Can one electron bind five equal nuclei as an irregular cluster? Bounding the critical charge with a few certificates

An electron moves around these fixed nuclei, whose positions in bohr are R times these (x, y, z):
  1: charge 1 at (0.5, −0.2, −0.5)
  2: charge 1 at (−0.1, 0.2, 0.3)
  3: charge 1 at (−0.8, 0.6, −0.2)
  4: charge 1 at (−0.7, −0.7, 0.1)
  5: charge 1 at (1.1, 0.1, 0.2)
E(R) is the ground-state energy. In atomic units, without the constant repulsion between the nuclei, H = −∇²/2 + V, where V is the sum over the nuclei of −(charge)/(distance from the nucleus). Write Δ for ∇².

The nuclei repel with an energy C/R, where C, the sum of their inverse distances at R = 1, is just over 7.845. If every nucleus has charge Z ≤ 2 instead, and all distances are divided by Z, the total energy is Z²(E(R) + ZC/R). An atom and bare nuclei far apart have −Z²/2. So the shape is bound only if
  ZC < −R(E(R) + 1/2).
Variational calculations with many Gaussians find the right side largest near R = 2.6, where E ≈ −2.0173 makes it 3.945 (computed). So the condition can be met up to about Z = 0.503. The task is to prove, without a basis set, that the right side is at most K = 4.1 for every R up to 10.

A few values of R are enough. With lengths in units of R, R²H is the kinetic energy plus R times a fixed potential, so R²E(R) is a minimum of linear functions of R. It is therefore concave, and lies above its chords. It is 0 at R = 0. The claim is that it lies above the parabola −R²/2 − KR. If a proved bound E ≥ e puts it above by a margin
  m = R²(1/2 + e) + KR,
call √(2m) that point's radius. The chord between two points R₁ < R₂ stays above the parabola if R₂ − R₁ is at most the sum of their radii, since the tangent from each point touches the parabola one radius away. So it is enough to cover the range from 0 to 10 with intervals of these radii, the last of them centred at 10 or beyond.

The local energy of φ = exp(−S) is
  W = Hφ/φ = V + ΔS/2 − |∇S|²/2.
For any state ψ, integration by parts gives ⟨ψ|H − W|ψ⟩ = ∫|∇ψ − ψ∇φ/φ|²/2 ≥ 0, so E ≥ inf W (Barta's inequality). Here S must be finite inside the region. It may have cusps, but no kink across a surface, which would add a delta function to W. “Proved” means that W ≥ the bound was verified for all configurations by interval arithmetic on boxes, with 1/r as a coordinate far away, and with each pole bounded through its coefficient. Proved bounds on E, and their radii, are rounded down.

Terms that are alike share a coefficient, and are written as sums:
  Σ is over all the nuclei
  Σ_A is over nucleus 1
  Σ_B is over nucleus 2
  Σ_C is over nucleus 3
  Σ_D is over nucleus 4
  Σ_F is over nucleus 5
  Σ_K is over the pair (1, 5), 0.97R apart
  Σ_L is over the pair (2, 3), 0.95R apart
  Σ_M is over the pair (1, 2), 1.1R apart
  Σ_N is over the pair (2, 4), 1.1R apart
Inside a sum, a is the electron's distance from the first nucleus and b from the second. So |∇a| = 1 and Δa = 2/a, and c = ∇a·∇b is the cosine of the angle between the directions to the two nuclei. Also r² = x² + y² + z².

Each new term in S comes from a scan of simple ones, with constants sized from the charges and the variational calculation at that R. Every candidate in turn is added, with all the coefficients roughly optimized, and one is picked by how much of the gap to the computed E it closes, with a penalty for its length. The other candidates shown are sampled afterwards, favouring those that gain, but leaving out any that beat it or nearly tie.

Round 1. Try R = 0.8. There E ≈ −4.68 (computed), which would allow a radius of 1.1. With only the terms Σ_A(a), Σ_B(a), Σ_C(a), Σ_D(a) and Σ_F(a), S loses too much of the margin. Try about 90 candidates for another term, including these:
  term | best bound | radius
  ln(Σ_A(exp(−0.8a)) + Σ_B(exp(−0.8a)) + 1.5 Σ_C(exp(−0.8a)) + Σ_D(exp(−0.8a)) + Σ_F(exp(−0.8a))) | −4.95 | 0.93
  ln(Σ_A(exp(−0.8a)) + Σ_B(exp(−0.8a)) + Σ_C(exp(−0.8a)) + 0.7 Σ_D(exp(−0.8a)) + Σ_F(exp(−0.8a))) | −4.95 | 0.93
  ln(Σ(exp(−1.2a))) | −4.86 | 0.99
Keep ln(Σ(exp(−1.2a))).
With S = 0.2 Σ_A(a) + 0.3 Σ_B(a) + 0.02 Σ_C(a) + 0.04 Σ_D(a) − 0.01 Σ_F(a) − 1.7 ln(Σ(exp(−1.2a))), E ≥ −4.92 is proved.
So m = 0.8²(1/2 − 4.92) + 4.1×0.8 ≈ 0.451, and the radius is at least 0.94, which reaches from 0 to 1.74. The intervals now reach R = 1.74.

Round 2. Step beyond the intervals by about the last radius, and try R = 2.6. There E ≈ −2.017 (computed), which would allow a radius of 0.90. The terms so far give at best −2.144 (computed), which loses too much of the margin. Try about 370 candidates for another term, including these:
  term | best bound | radius
  ln(Σ_A(exp(−2a)) + 0.5 Σ_B(exp(−2a)) + Σ_C(exp(−2a)) + Σ_D(exp(−2a)) + Σ_F(exp(−2a))) | −2.120 | none
  ln(Σ_A(exp(−0.8a)) + 2 Σ_B(exp(−0.8a)) + Σ_C(exp(−0.8a)) + Σ_D(exp(−0.8a)) + Σ_F(exp(−0.8a))) | −2.090 | none
  (x³ − 3xy²)/(2 + r²)² | −2.144 | none
Keep ln(Σ_A(exp(−0.8a)) + 2 Σ_B(exp(−0.8a)) + Σ_C(exp(−0.8a)) + Σ_D(exp(−0.8a)) + Σ_F(exp(−0.8a))). That is still too low, so try about 370 candidates for another term, including these:
  term | best bound | radius
  Σ_B(a²/(5 + a)) | −2.076 | 0.11
  Σ_A(ln(2 + a²)) | −2.087 | none
  Σ_N(1/(a + b)) | −2.086 | none
  Σ_L(1/(5 + ab)) | −2.084 | none
Keep Σ_B(a²/(5 + a)). That is still too low, so try about 370 candidates for another term, including these:
  term | best bound | radius
  ln(0.5 Σ_A(exp(−1.2a)) + Σ_B(exp(−1.2a)) + Σ_C(exp(−1.2a)) + Σ_D(exp(−1.2a)) + Σ_F(exp(−1.2a))) | −2.061 | 0.46
  Σ_K(ab/(a + b)) | −2.067 | 0.37
  Σ_L(ln(a² + b²)) | −2.074 | 0.20
Keep ln(0.5 Σ_A(exp(−1.2a)) + Σ_B(exp(−1.2a)) + Σ_C(exp(−1.2a)) + Σ_D(exp(−1.2a)) + Σ_F(exp(−1.2a))). That is still too low, so try about 370 candidates for another term, including these:
  term | best bound | radius
  Σ_A(ln(5 + a²)) | −2.053 | 0.57
  ln(Σ(1/(10 + a²))) | −2.057 | 0.52
  Σ_K(ab/(0.5 + a + b)) | −2.058 | 0.51
  Σ_M((a − b)³) | −2.061 | 0.46
Keep Σ_A(ln(5 + a²)). That is still too low, so try about 330 candidates for another term, including these:
  term | best bound | radius
  Σ_K((a − b)⁴) | −2.053 | 0.57
  x/√(0.5 + r²) | −2.052 | 0.58
  Σ_N(ln(5 + (a − b)²)) | −2.049 | 0.61
Keep Σ_N(ln(5 + (a − b)²)).
With S = 0.006 Σ_A(a) − 0.164 Σ_B(a) + 0.04 Σ_C(a) + 0.006 Σ_D(a) + 0.007 Σ_F(a) − 0.066 ln(Σ(exp(−1.2a))) − 2.2 ln(Σ_A(exp(−0.8a)) + 2 Σ_B(exp(−0.8a)) + Σ_C(exp(−0.8a)) + Σ_D(exp(−0.8a)) + Σ_F(exp(−0.8a))) + 0.3 Σ_B(a²/(5 + a)) + 0.3 ln(0.5 Σ_A(exp(−1.2a)) + Σ_B(exp(−1.2a)) + Σ_C(exp(−1.2a)) + Σ_D(exp(−1.2a)) + Σ_F(exp(−1.2a))) + 0.2 Σ_A(ln(5 + a²)) + 0.07 Σ_N(ln(5 + (a − b)²)), E ≥ −2.051 is proved.
So m = 2.6²(1/2 − 2.051) + 4.1×2.6 ≈ 0.175, and the radius is at least 0.59, which reaches from 2.01 to 3.19. That leaves a hole between 1.74 and 2.01.

Round 3. Try R = 1.9, inside the hole. There E ≈ −2.556 (computed), which would allow a radius of 0.86.
With S = −0.03 Σ_A(a) − 0.36 Σ_B(a) + 0.008 Σ_C(a) − 0.01 Σ_D(a) − 0.04 Σ_F(a) − 0.01 ln(Σ(exp(−1.2a))) − 2.7 ln(Σ_A(exp(−0.8a)) + 2 Σ_B(exp(−0.8a)) + Σ_C(exp(−0.8a)) + Σ_D(exp(−0.8a)) + Σ_F(exp(−0.8a))) + 0.5 Σ_B(a²/(5 + a)) + 0.2 ln(0.5 Σ_A(exp(−1.2a)) + Σ_B(exp(−1.2a)) + Σ_C(exp(−1.2a)) + Σ_D(exp(−1.2a)) + Σ_F(exp(−1.2a))) + 0.3 Σ_A(ln(5 + a²)) + 0.04 Σ_N(ln(5 + (a − b)²)), E ≥ −2.603 is proved.
So m = 1.9²(1/2 − 2.603) + 4.1×1.9 ≈ 0.198, and the radius is at least 0.62, which reaches from 1.28 to 2.52. The intervals now reach R = 3.19.

Round 4. Step beyond the intervals by about the last radius, and try R = 3.7. There E ≈ −1.549 (computed), which would allow a radius of 1.3.
With S = 0.05 Σ_A(a) − 0.064 Σ_B(a) + 0.034 Σ_C(a) + 0.006 Σ_D(a) + 0.06 ln(Σ(exp(−1.2a))) − 1.93 ln(Σ_A(exp(−0.8a)) + 2 Σ_B(exp(−0.8a)) + Σ_C(exp(−0.8a)) + Σ_D(exp(−0.8a)) + Σ_F(exp(−0.8a))) + 0.2 Σ_B(a²/(5 + a)) + 0.23 ln(0.5 Σ_A(exp(−1.2a)) + Σ_B(exp(−1.2a)) + Σ_C(exp(−1.2a)) + Σ_D(exp(−1.2a)) + Σ_F(exp(−1.2a))) + 0.1 Σ_A(ln(5 + a²)) + 0.06 Σ_N(ln(5 + (a − b)²)), E ≥ −1.584 is proved.
So m = 3.7²(1/2 − 1.584) + 4.1×3.7 ≈ 0.330, and the radius is at least 0.81, which reaches from 2.89 to 4.51. The intervals now reach R = 4.51.

Round 5. Step beyond the intervals by about the last radius, and try R = 5.2. There E ≈ −1.227 (computed), which would allow a radius of 1.8.
With S = 0.05 Σ_A(a) − 0.003 Σ_B(a) + 0.03 Σ_C(a) + 0.01 Σ_D(a) + 0.006 Σ_F(a) + 0.19 ln(Σ(exp(−1.2a))) − 1.9 ln(Σ_A(exp(−0.8a)) + 2 Σ_B(exp(−0.8a)) + Σ_C(exp(−0.8a)) + Σ_D(exp(−0.8a)) + Σ_F(exp(−0.8a))) + 0.1 Σ_B(a²/(5 + a)) + 0.2 ln(0.5 Σ_A(exp(−1.2a)) + Σ_B(exp(−1.2a)) + Σ_C(exp(−1.2a)) + Σ_D(exp(−1.2a)) + Σ_F(exp(−1.2a))) + 0.06 Σ_A(ln(5 + a²)) + 0.05 Σ_N(ln(5 + (a − b)²)), E ≥ −1.262 is proved.
So m = 5.2²(1/2 − 1.262) + 4.1×5.2 ≈ 0.716, and the radius is at least 1.19, which reaches from 4.01 to 6.39. The intervals now reach R = 6.39.

Round 6. Step beyond the intervals by about the last radius, and try R = 7.4. There E ≈ −1.005 (computed), which would allow a radius of 2.3.
With S = 0.02 Σ_A(a) + 0.02 Σ_B(a) + 0.02 Σ_C(a) + 0.02 Σ_D(a) + 0.008 Σ_F(a) + 0.3 ln(Σ(exp(−1.2a))) − 2 ln(Σ_A(exp(−0.8a)) + 2 Σ_B(exp(−0.8a)) + Σ_C(exp(−0.8a)) + Σ_D(exp(−0.8a)) + Σ_F(exp(−0.8a))) + 0.01 Σ_B(a²/(5 + a)) + 0.2 ln(0.5 Σ_A(exp(−1.2a)) + Σ_B(exp(−1.2a)) + Σ_C(exp(−1.2a)) + Σ_D(exp(−1.2a)) + Σ_F(exp(−1.2a))) + 0.07 Σ_A(ln(5 + a²)) + 0.04 Σ_N(ln(5 + (a − b)²)), E ≥ −1.036 is proved.
So m = 7.4²(1/2 − 1.036) + 4.1×7.4 ≈ 0.989, and the radius is at least 1.4, which reaches from 6 to 8.8. The intervals now reach R = 8.8.

Round 7. The end of the range needs a certificate of its own, so try R = 10. There E ≈ −0.872 (computed), which would allow a radius of 2.8.
With S = 0.014 Σ_A(a) + 0.033 Σ_B(a) + 0.02 Σ_C(a) + 0.013 Σ_D(a) + 0.02 Σ_F(a) + 0.31 ln(Σ(exp(−1.2a))) − 2 ln(Σ_A(exp(−0.8a)) + 2 Σ_B(exp(−0.8a)) + Σ_C(exp(−0.8a)) + Σ_D(exp(−0.8a)) + Σ_F(exp(−0.8a))) − 0.08 Σ_B(a²/(5 + a)) + 0.2 ln(0.5 Σ_A(exp(−1.2a)) + Σ_B(exp(−1.2a)) + Σ_C(exp(−1.2a)) + Σ_D(exp(−1.2a)) + Σ_F(exp(−1.2a))) − 0.04 Σ_A(ln(5 + a²)), E ≥ −0.892 is proved.
So m = 10²(1/2 − 0.892) + 4.1×10 ≈ 1.80, and the radius is at least 1.89, which reaches from 8.11 to 11.89. The intervals now reach R = 11.89.

These 7 certificates prove E(R) ≥ −1/2 − 4.1/R for all R ≤ 10. So at none of those sizes can one electron bind this shape if 0.523 ≤ Z ≤ 2, where the lower end is just over K/C. In particular, H₅⁴⁺ is not bound in this shape at any of these sizes.